Onsager's bound for 60 line charges in a round harmonic trap

60 classical line charges (or point vortices) move in a plane: 30 of kind A (charge q = 1, stiffness s = 1) and 30 of kind B (charge q = 1, stiffness s = 4). A pair at distance r has the energy −qq′ ln r, and the trap gives each particle qsρ²/2, where ρ is its distance from the centre. Enclose the lowest energy E₀.

Bounds are rounded outwards (lower ones down, upper ones up). Percentage gaps come from the printed bounds.

Onsager's idea is to smear each charge over a disc of radius a. By Newton's theorem that can only lower the repulsions, and it adds the self-energy q²(1/8 − ½ ln a). The result is a charged fluid, whose energy is convex in its density, so it can't lie below the fluid's equilibrium.

The fluid. A layer that encloses the charge y balances at ρ² = y/s, and adds (y/2)(1 − ln(y/s)) per unit charge, whose integral is y²(3/8 − ¼ ln(y/s)). Stiffer kinds lie inside, with empty gaps between them.
kind | y | ρ | energy
B | 0 to 30 | 0 to 2.739 | −115.8532
A | 30 to 60 | 5.477 to 7.746 | −1907.1407
The total is −2022.9939.

Smearing also raises a particle's trap energy by (1/4)qsa². The two costs are least at a² = q/s, when the disc has the fluid's density, and then total q²(3/8 − ½ ln a). The table uses the unrounded a.
kind | a | cost each | cost in all
A | 1 | 0.375 | 11.2500
B | 0.5 | 0.721574 | 21.6472
Subtracting 32.8972 gives E₀ ≥ −2055.892.

The best of 300 numerical descents gives −2055.892 ≤ E₀ ≤ −2054.954. Its particles lie at these ρ:
kind | fluid | crystal | 2a | median distance to the nearest particle of any kind
A | 5.48–7.75 | 15 at 6.25, 15 at 7.07 | 2.00 | 1.61
B | 0.00–2.74 | 4 at 0.61–0.63, 10 at 1.40–1.51, 16 at 2.29–2.36 | 1.00 | 0.88

Overlapping discs account for 13.7% of the gap (uncertified, from unrounded values): 30 AA pairs within 2.00, the closest at 1.61 (11.5%) and 54 BB pairs within 1.00, the closest at 0.85 (2.2%). The rest is the smeared crystal's energy above the fluid's. Relative to Σq² = 60, the gap is 1.6%. Other shapes, each at its best size, do no better:
smearing | lower bound | gap
hollow rings | −2058.79 | 6.4%
Gaussian clouds | −2057.05 | 3.5%
discs of one radius, 0.632 | −2059.24 | 7.1%